Temple and Schur bounds for Cu₅Fe as a ring of 5 with one edge capped

Sites 1…5 are Cu²⁺ (s = 1/2); site 6 is Fe³⁺ (s = 5/2). H = Σ J Sᵢ·Sⱼ over 7 bonds (model values, cm⁻¹):
J = 80 on 2–6
J = 60 on 1–6
J = 40 on 3–4, 4–5
J = 30 on 1–2, 1–5, 2–3
Bound E(S), the lowest energy of total spin S, and find the ground state's spin.

Bounds are rounded outwards (lower ones down, upper ones up), and the squared elements w and the terms of Schur's sum are rounded up. Errors and differences come from the printed numbers.

With S(…) summing spins, H is H₀ = 80 S₂·S₆ + 60 S₁·S(2,6) + 40 S(3,5)·S₄ plus V = −30 S₁·S₂ + 30 S₁·S₅ + 30 S₂·S₃. If S(2,6), S(1,2,6), S(3,5) and S(3,4,5) have spins a, b, c and d, H₀ has Kambe's levels ε = 10 a(a+1) + 30 b(b+1) − 20 c(c+1) + 20 d(d+1) − 417.5. Piece by piece,
  −30 S₁·S₂ ≥ −30×(1/2)×(1/2) = −7.5
  30 S₁·S₅ ≥ −30×(1/2)×(1/2 + 1) = −22.5
  30 S₂·S₃ ≥ −30×(1/2)×(1/2 + 1) = −22.5
So V ≥ −7.5 − 22.5 − 22.5 = −52.5.

By Weyl, a sector's nth level is at least its nth ε − 52.5; ρ is this bound for n = 2. Its first Kambe state has ⟨H⟩ = η ≥ E, where each bond of V adds J × projection factors × the dot product of the groups it joins. V's squared elements w to other states follow from 6j symbols, and only nonzero ones are listed. Temple gives E ≥ η − Σw/(ρ − η) if η < ρ. The Schur complement gives E ≥ L if L < ρ and Σ w/(ε − 52.5 − L) ≤ η − L.

S = 2, 10 multiplets: (a, b, c, d) = (2, 3/2, 1, 1/2) at ε = −270, (2, 3/2, 0, 1/2) at −230, (2, 3/2, 1, 3/2) at −210, (2, 5/2, 1, 1/2) at −120, …
  η = −270 − 30×(−1/6)×(−3/2) + 30×(−1/5)×(2/3)×(3/4) + 30×(−1/5)×(2/3)×(3/4) = −283.5, and ρ = −282.5.
  To (2, 3/2, 1, 3/2) at −210: w = (30 + 30)²×1/100 = 36
  To (2, 5/2, 1, 1/2) at −120: w = (6×30 + 30)²×2/675 < 130.67
  To (2, 5/2, 0, 1/2) at −80: w = (6×30 − 30)²×1/450 = 50
  To (2, 5/2, 1, 3/2) at −60: w = (6×30 + 30)²×7/10800 < 28.584
  To (3, 5/2, 1, 1/2) at −60: w = 30²×14/135 < 93.334
  To (3, 5/2, 0, 1/2) at −20: w = 30²×7/90 = 70
  To (3, 5/2, 1, 3/2) at 0: w = 30²×49/2160 < 20.417
  Temple: E ≥ −283.5 − 429.005/1 ≥ −712.51, worse than Weyl's −322.5.
  Schur: L = −287.51 works, as 36/25.01 + 130.67/115.01 + 50/155.01 + 28.584/175.01 + 93.334/175.01 + 70/215.01 + 20.417/235.01 ≤ 1.4395 + 1.1362 + 0.3226 + 0.1634 + 0.5334 + 0.3256 + 0.0869 = 4.0076 ≤ 4.01.

S = 1, 5 multiplets: (a, b, c, d) = (2, 3/2, 1, 1/2) at ε = −270, (2, 3/2, 0, 1/2) at −230, (2, 3/2, 1, 3/2) at −210, (2, 5/2, 1, 3/2) at −60, …
  η = −270 − 30×(−1/6)×(−3/2) + 30×(−1/5)×(2/3)×(−5/4) + 30×(−1/5)×(2/3)×(−5/4) = −267.5, and ρ = −282.5.
  To (2, 3/2, 1, 3/2) at −210: w = (30 + 30)²×1/180 = 20
  To (2, 5/2, 1, 3/2) at −60: w = (6×30 + 30)²×1/720 = 61.25
  To (3, 5/2, 1, 3/2) at 0: w = 30²×7/144 = 43.75
  Temple fails, as η ≥ ρ.
  Schur: L = −282.51 works, as 20/20.01 + 61.25/170.01 + 43.75/230.01 ≤ 1 + 0.361 + 0.191 = 1.552 ≤ 15.01. Only L < ρ stops L from rising, although V doesn't couple the first state to the second.

Diagonalization certifies −286.1247 ≤ E(2) ≤ −286.1246. Errors from that upper end, relative to η − E ≈ −283.5 + 286.1246 = 2.6246, with Schur and Ritz keeping the lowest Kambe states exactly:
  Weyl: ≥ −322.5 (1386%)
  Temple: ≥ −712.51 (16246%)
  1 state: ≥ −287.51 (53%), ≤ −283.5 (100%)
  2 states: ≥ −287.51 (53%), ≤ −283.50 (100%)
  3 states: ≥ −286.67 (21%), ≤ −284.01 (81%)
  5 states: ≥ −286.38 (9.7%), ≤ −285.07 (40%)
  9 states: ≥ −286.1251 (0.019%), ≤ −286.1170 (0.29%)
With the true second level, about −238.662, in place of ρ, Temple's formula would give −283.5 − 429.005/44.838 ≈ −293.07, an error of 265%.

For other spins Weyl gives E(0) ≥ −262.5 from (2, 3/2, 1, 3/2), E(3) ≥ −262.5 from (2, 3/2, 1, 3/2), E(4) ≥ −112.5 from (2, 5/2, 1, 3/2), and no less for the rest. So S = 2 is lowest, by between −282.51 + 286.1246 = 3.6146 and −267.5 + 286.1247 = 18.6247 cm⁻¹.